Er²³⁺ with a weaker or stronger exclusion principle

Er²³⁺ (rhodium-like erbium) has 45 electrons and a fixed nucleus, with H = Σᵢ(−½∇ᵢ² − 68/rᵢ) + W (continuum, nonrelativistic, atomic units), where W sums 1/rᵢⱼ over 990 pairs. Suppose that the electrons were fermions with g spin states: g = 2 is the real case, and g = 45 has the same lowest energy as bosons. Bound the lowest energy E(g) for g = 1, 2, 3, 8, 12 and 45.

Bounds on energies and on their ratios are rounded outwards (lower ones down, upper ones up). Gaps and percentages come from the printed numbers.

Without W, shell n holds gn² particles at −2312/n²:

g | shell populations | Σ 1/(2n²) | E(g) ≥
1 | 1, 4, 9, 16, 15 | 23/10 | −10636
2 | 2, 8, 18, 17 | 113/32 | −16329
3 | 3, 12, 27, 3 | 147/32 | −21242
8 | 8, 32, 5 | 149/18 | −38277
12 | 12, 33 | 81/8 | −46818
45 | 45 | 45/2 | −104040

Smearing the 45 electrons to Gaussians of width s lowers their repulsion, and their difference from a screening charge (charges q shaped like exp(−r²/a²)) has a positive Coulomb energy. Dropping that square gives Onsager's inequality W ≥ Σᵢu(rᵢ) − D, with u(r) = maxₛ[Σq erf(r/√(a² + s²))/r − 1/(√(2π)s)] and D = ΣΣqq′/√(π(a² + a′²)). That leaves independent electrons, whose lowest levels we add up. This holds for every g, with g(2l + 1) places in each level of −½∇² − 68/r + u.

For g = 1, (q, a) = (1.8, 0.036), (6, 0.1), (16, 0.26), (21.1, 0.65) gives D ≤ 2300.11 and, per electron, the lower bounds 1s −2115.82, 2s −413.60, 2p³ −406.75, 3s −131.05, 3p³ −127.06, 3d⁵ −119.12, 4s −51.59, 4p³ −49.43, 4d⁵ −45.22, 4f⁷ −39.24, 5s −24.76, 5p³ −23.67, 5d⁵ −21.58, 5f⁶ −18.73, so E(1) ≥ −5874.21 − 2300.11 ≥ −8175. Hartree–Fock for 1s 2s 2p³ 3s 3p³ 3d⁵ 4s 4p³ 4d⁵ 4f⁷ 5s 5p³ 5d⁵ 5f⁶ gives E(1) ≤ −8069.

For g = 2, (q, a) = (1.6, 0.021), (5.9, 0.061), (16.3, 0.16), (21.1, 0.43) gives D ≤ 3590.81 (the unrounded sum of self-energies near 48.6, 228, 662, 413 and cross terms near 165, 182, 88.5, 634, 323, 846) and, per electron, the lower bounds 1s² −2011.98, 2s² −350.93, 2p⁶ −337.55, 3s² −100.26, 3p⁶ −94.01, 3d¹⁰ −82.06, 4s² −38.95, 4p⁶ −36.29, 4d⁹ −31.41, so E(2) ≥ −8914.63 − 3590.81 ≥ −12506. Hartree–Fock for [Kr] 4d⁹ gives E(2) ≤ −12282.

For g = 3, (q, a) = (2.4, 0.019), (9.2, 0.063), (24.9, 0.19), (8.3, 0.39) gives D ≤ 4865.55 and, per electron, the lower bounds 1s³ −1926.68, 2s³ −304.67, 2p⁹ −286.20, 3s³ −80.05, 3p⁹ −72.55, 3d¹⁵ −58.58, 4s³ −33.11, so E(3) ≥ −11140.98 − 4865.55 ≥ −16007. Hartree–Fock for 1s³ 2s³ 2p⁹ 3s³ 3p⁹ 3d¹⁵ 4s³ gives E(3) ≤ −15670.

For g = 8, (q, a) = (3.2, 0.013), (5, 0.028), (27.2, 0.085), (9.4, 0.23) gives D ≤ 9290.69 and, per electron, the lower bounds 1s⁸ −1652.36, 2s⁸ −199.88, 2p²⁴ −165.90, 3s⁵ −57.50, so E(8) ≥ −19087.02 − 9290.69 ≥ −28378. Hartree–Fock for 1s⁸ 2s⁸ 2p²⁴ 3s⁵ gives E(8) ≤ −27605.

For g = 12, (q, a) = (3.2, 0.011), (7.5, 0.023), (17.5, 0.076), (16.7, 0.13) gives D ≤ 11283.34 and, per electron, the lower bounds 1s¹² −1539.08, 2s¹² −175.31, 2p²¹ −139.13, so E(12) ≥ −23494.41 − 11283.34 ≥ −34778. Hartree–Fock for 1s¹² 2s¹² 2p²¹ gives E(12) ≤ −33786.

For g = 45, (q, a) = (1.6, 0.0068), (11.2, 0.014), (22, 0.025), (10.2, 0.047) gives D ≤ 32639.71 (the unrounded sum of self-energies near 150, 3575, 7724, 883 and cross terms near 1299, 1533, 388, 9703, 2629, 4756) and, per electron, the lower bounds 1s⁴⁵ −825.55, so E(45) ≥ −37149.75 − 32639.71 ≥ −69790. Hartree–Fock for 1s⁴⁵ gives E(45) ≤ −66841. By hand, 45 copies of exp(−ζr) with ζ = 68 − 5 × 44/16 = 54.25 give −45ζ²/2 ≤ −66218.

Each gap, split by evaluating the steps in the determinant, against its exchange and self-interaction energy X (uncertified):

g | gap | gap/upper bound's size | smearing loss | dropped square | the rest | X | gap/X
1 | 106 | 1.3% | 39 | 66 | 1 | 189 | 0.56
2 | 224 | 1.8% | 98 | 124 | 2 | 237 | 0.95
3 | 337 | 2.2% | 151 | 183 | 3 | 277 | 1.2
8 | 773 | 2.8% | 339 | 426 | 8 | 389 | 2.0
12 | 992 | 2.9% | 429 | 555 | 8 | 436 | 2.3
45 | 2949 | 4.4% | 1169 | 1751 | 29 | 733 | 4.0

Thomas–Fermi theory would make E proportional to g^(2/3), which ratios of the bounds can test.

g | (g/2)^(2/3) | E(g)/E(2), certified | that scaling is
1 | 0.630 | 0.645 to 0.666 | too small
3 | 1.310 | 1.252 to 1.304 | too large
8 | 2.520 | 2.207 to 2.311 | too large
12 | 3.302 | 2.701 to 2.832 | too large
45 | 7.970 | 5.344 to 5.683 | too large

So the exclusion principle costs Er²³⁺ between 54335 and 57508 hartree.